Do 4pσ and 4fφ cross in NaH¹¹⁺?

An electron in ℝ³ has H = −½Δ − 11/r_A − 1/r_B in atomic units, with A and B fixed R apart. In ξ = (r_A+r_B)/R and η = (r_B−r_A)/R, the level 4pσ has axial angular momentum m = 0, 2 nodes in ξ and one node in η, and 4fφ has m = 3, no node in ξ and no node in η (the names are those of the united atom). Are their energies E(R) ever equal?

Bounds are rounded outwards (lower ones down, upper ones up). The column "apart by at least" and the percentage come from the printed bounds.

4pσ starts from charge 12's 4p as −9/2 − (33/10)R². 3sσ and 4pσ never cross, so at large R they end at −121/18 (n = 3 on A) and −121/32 (n = 4 on A), 4pσ with parabolic numbers n₁ = 2, n₂ = 1. There it is about −121/32 − 1/R + 6/(11R²).
4fφ starts from charge 12's 4f as −9/2 + (11/56)R². At large R, 4fφ becomes A's n = 4 parabolic state with n₁ = 0, n₂ = 0, at −121/32. There it is about −121/32 − 1/R.
These series put 4pσ lower at small R and 4fφ lower at large R.

With E = −2p²/R², 2r_Ar_B(H−E) is the sum of X = −∂(ξ²−1)∂ + m²/(ξ²−1) + p²(ξ²−1) − 12Rξ on ξ > 1 and Y = −∂(1−η²)∂ + m²/(1−η²) + p²(1−η²) − 10Rη on |η| < 1. 4pσ pairs X's third eigenvalue α with Y's second β, and 4fφ the lowest with the lowest. As α + β grows with p and vanishes at the level, a level is above a trial energy exactly when its α + β > 0 there. On Laguerre and Legendre series, X and Y are diagonal plus a sum of squares. Dropping the squares beyond a cut gives exact floors under α and β, and zeroing the coefficients beyond it gives ceilings.
At R = 0.5 and p = 0.747, 4pσ has α ≤ −3.05 and β ≤ 3.02, so α + β ≤ −0.03; 4fφ has α ≥ −12.12 and β ≥ 12.14, so α + β ≥ 0.02. So 4pσ < −2(0.747/0.5)² < 4fφ.
At R = 0.7 and p = 1.04, 4pσ has α ≥ −3.18 and β ≥ 3.22, so α + β ≥ 0.04; 4fφ has α ≤ −12.298 and β ≤ 12.273, so α + β ≤ −0.025. So 4fφ < −2(1.04/0.7)² < 4pσ.
Hence they cross between 0.5 and 0.7. At 0.7, cuts at N Laguerre and L Legendre terms give:
N | L | 4fφ | 4pσ | apart by at least | time
4 | 3 | [−4.45, −4.42] | [−4.96, −4.18] | overlap | 10 ms
4 | 5 | [−4.422, −4.421] | [−4.417, −4.397] | 0.004 | 9 ms
4 | 7 | [−4.4216, −4.4215] | [−4.3989, −4.3987] | 0.0226 | 9 ms

Bisecting [0.5, 0.7], with cuts that enclose each level to 1/30 of their difference before rounding:
R | 4pσ | 4fφ | lower | N, L (each the larger of the two levels')
0.6 | [−4.4381, −4.4380] | [−4.4396, −4.4395] | 4fφ | 5, 7
0.55 | [−4.460, −4.459] | [−4.449, −4.447] | 4pσ | 5, 6
0.58 | [−4.4466, −4.4465] | [−4.4430, −4.4429] | 4pσ | 5, 7
0.59 | [−4.4423, −4.4422] | [−4.4413, −4.4412] | 4pσ | 5, 7
0.595 | [−4.44019, −4.44018] | [−4.44041, −4.44040] | 4fφ | 5, 7
0.592 | [−4.44145, −4.44144] | [−4.44093, −4.44092] | 4pσ | 5, 7
0.594 | [−4.440603, −4.440602] | [−4.440579, −4.440577] | 4pσ | 6, 8
A crossing lies in [0.594, 0.595], a range of 0.17%. The product RE falls as R grows, by the virial theorem, so the energy there is between 0.595×(−4.4402)/0.594 ≥ −4.448 and 0.594×(−4.4406)/0.595 ≤ −4.433, using long cuts for 4pσ's floor at 0.595 and its ceiling at 0.594.

There, uncertified, 4pσ has kinetic energy 4.19, ⟨ξ⟩ = 2.92 and ⟨η⟩ = 0.07 in its eigenfunctions of X and Y, and 4fφ has 4.34, 4.28 and 0.16, so the slopes differ by 0.15/0.594 ≈ 0.25.

Since RE falls, on a stretch [x, y] the difference 4pσ − 4fφ is at least (y × 4pσ's floor at y − x × 4fφ's ceiling at x)/y:
on [1.481, 1.5], (1.481×4.273 − 1.5×4.206)/1.5 ≥ 0.0128;
on [1.462, 1.481], (1.462×4.276 − 1.481×4.209)/1.481 ≥ 0.0121;
on [1.444, 1.462], (1.444×4.279 − 1.462×4.212)/1.462 ≥ 0.0143;
on [1.426, 1.444], (1.426×4.282 − 1.444×4.215)/1.444 ≥ 0.0136;
on [1.408, 1.426], (1.408×4.286 − 1.426×4.218)/1.426 ≥ 0.0138;
on [1.39, 1.408], (1.39×4.289 − 1.408×4.221)/1.408 ≥ 0.0131;
on [1.373, 1.39], (1.373×4.292 − 1.39×4.225)/1.39 ≥ 0.0145;
on [0.7, 0.7007], (0.7×4.421 − 0.7007×4.399)/0.7007 ≥ 0.0175.
With 75 more such stretches, not shown, that excludes a crossing from 0.7 to 1.5.